Zero-point isotope shift between ⁹Be²⁸Si⁻ and ⁹Be²⁹Si⁻

The ⁴Σ⁻ state of ⁹Be²⁸Si⁻, not rotating and with electron spin ignored, is modelled in cm⁻¹ on the whole line by

H = −6.331117 d²/dx² + V, V = 11510y² + 900y³ − 300y⁴ − 600y⁵, y = 1 − e⁻ˣ < 1.

Here x = 1.6(r − 2.166) for a bond length r in Å, and the reduced mass 6.816417 u gives the kinetic coefficient K = 6.331117. V was fitted to B3LYP/def2-TZVPPD energies from 1.85 to 2.80 Å (rms error 4 cm⁻¹ about its unrounded minimum) and made to keep a single well outside that range; the rounded numbers define H.

For ⁹Be²⁹Si⁻ (reduced mass 6.874192 u) V is the same and K = 6.277906. With E(K) the lowest eigenvalue, bound Δ = E(6.331117) − E(6.277906), and the rms spread of r in ⁹Be²⁸Si⁻. All claims are about this model, not about experiment.

Bounds, including derived ones and any figure marked "at least", are rounded outwards (lower ones down, upper ones up). Percentages of Δ come from the printed bounds, and ⟨V⟩ is the printed upper bound less the kinetic energy.

Sturm's theorem gives V ≥ 10927(y + 0.00133)² − 0.37, a Morse curve, so at each K used below

E(K) ≥ 1.00133√(10927K) − K/4 − 0.37.

This is 261.41 for ⁹Be²⁸Si⁻ and 260.32 for ⁹Be²⁹Si⁻. The state exp(−px − be⁻ˣ) has kinetic energy Kp/2. For ⁹Be²⁸Si⁻, p = 42.16 and b = 42.6 give 133.4599 and ⟨V⟩ ≈ 134.8894, so E ≤ 268.3493, with energy variance 7.442. For ⁹Be²⁹Si⁻, p = 42.36 and b = 42.8 give 132.9660 and ⟨V⟩ ≈ 134.2600, so E ≤ 267.2260, with energy variance 7.554. From V ≥ 10980(y + 0.004)² − 4, the next levels are at least 775.8 and 772.6. Temple's inequality subtracts 7.442/507.45 and 7.554/505.37, leaving the lower bounds 268.3346 and 267.2110.

Subtracting gives −6 ≤ Δ ≤ 9 with the Morse bound, which does not even fix the sign. But H is linear in K, so E(K) is concave, and the slope Δ/0.053211 lies between those of chords reaching a distance h further out on either side, to fictitious masses. Errors in E are then multiplied by 0.053211/h, while curvature costs more as h grows. With h = 3, the Morse formula gives E(9.331117) ≥ 317.03 and E(3.277906) ≥ 188.31, so

(317.03 − 268.3493)/3 ≤ Δ/0.053211 ≤ (267.226 − 188.31)/3, or 0.86 ≤ Δ ≤ 1.40.

The table repeats this with three grades of bound on E, each also calculated at the fictitious masses. The last multiplies the trial state by a sextic in y (4 ms per mass), which gives [268.3448920, 268.3448922] and [267.2215210, 267.2215212] for the two real ones.

Δ from | Morse | Temple | Temple, 7 functions
subtraction | [−6, 9] | [1.108, 1.139] | [1.1233708, 1.1233712]
h = 3 | [0.86, 1.40] | [1.01, 1.31] | [1.01, 1.31]
h = 0.9 | [0.64, 1.55] | [1.082, 1.171] | [1.083, 1.170]
h = 0.3 | [−0.2, 2.4] | [1.105, 1.143] | [1.107, 1.140]
h = 0.06 | [−6, 8] | [1.105, 1.142] | [1.118, 1.129]
h = 0.01 | [−36, 38] | [1.04, 1.21] | [1.1205, 1.1263]

With the Morse bound, chords at h = 3 narrow the width from 1340% of Δ to 48%. With Temple's, subtraction (2.8% of Δ) beats the best chords (3.3%, at h = 0.06). With 7 functions, subtraction (3.6×10⁻⁵% of Δ) beats the best chords (0.52%, at h = 0.01). The table's best ends give 1.1233708 ≤ Δ ≤ 1.1233712 cm⁻¹. The harmonic rule √11510·(√6.331117 − √6.277906) = 1.136801 is too high by at least 0.013; less the Morse term 0.053211/4 it is 1.123498, too high by at least 0.00012.

The slope dE/dK is ⟨−d²/dx²⟩. Chords to K = 6.331117 ± 0.006, with 11 functions, put it between 21.0616 and 21.0718, so Heisenberg's inequality gives Var x ≥ 1/(4·21.0718). In the other direction, the sum rule Σₙ(Eₙ − E₀)|x₀ₙ|² = 6.331117 gives Var x ≤ 6.331117/(E₁ − E₀). From V ≥ 11000(y + 0.005)² − 6, E₂ ≥ 1280, and Lehmann's method with 10 functions proves E₁ − E₀ ≥ 528.043. Dividing by the scale 1.6 Å⁻¹, the rms spread of r in ⁹Be²⁸Si⁻ lies in [6.807, 6.844] pm. A grid solution has 6.826 pm, with 1.0% of the sum rule beyond n = 1 (both uncertified). The harmonic value 6.7681 pm is too low by at least 0.038 pm.

Gaps and ratios use the printed bounds unless stated. Intermediate decimals and uncertified values are each rounded from full precision.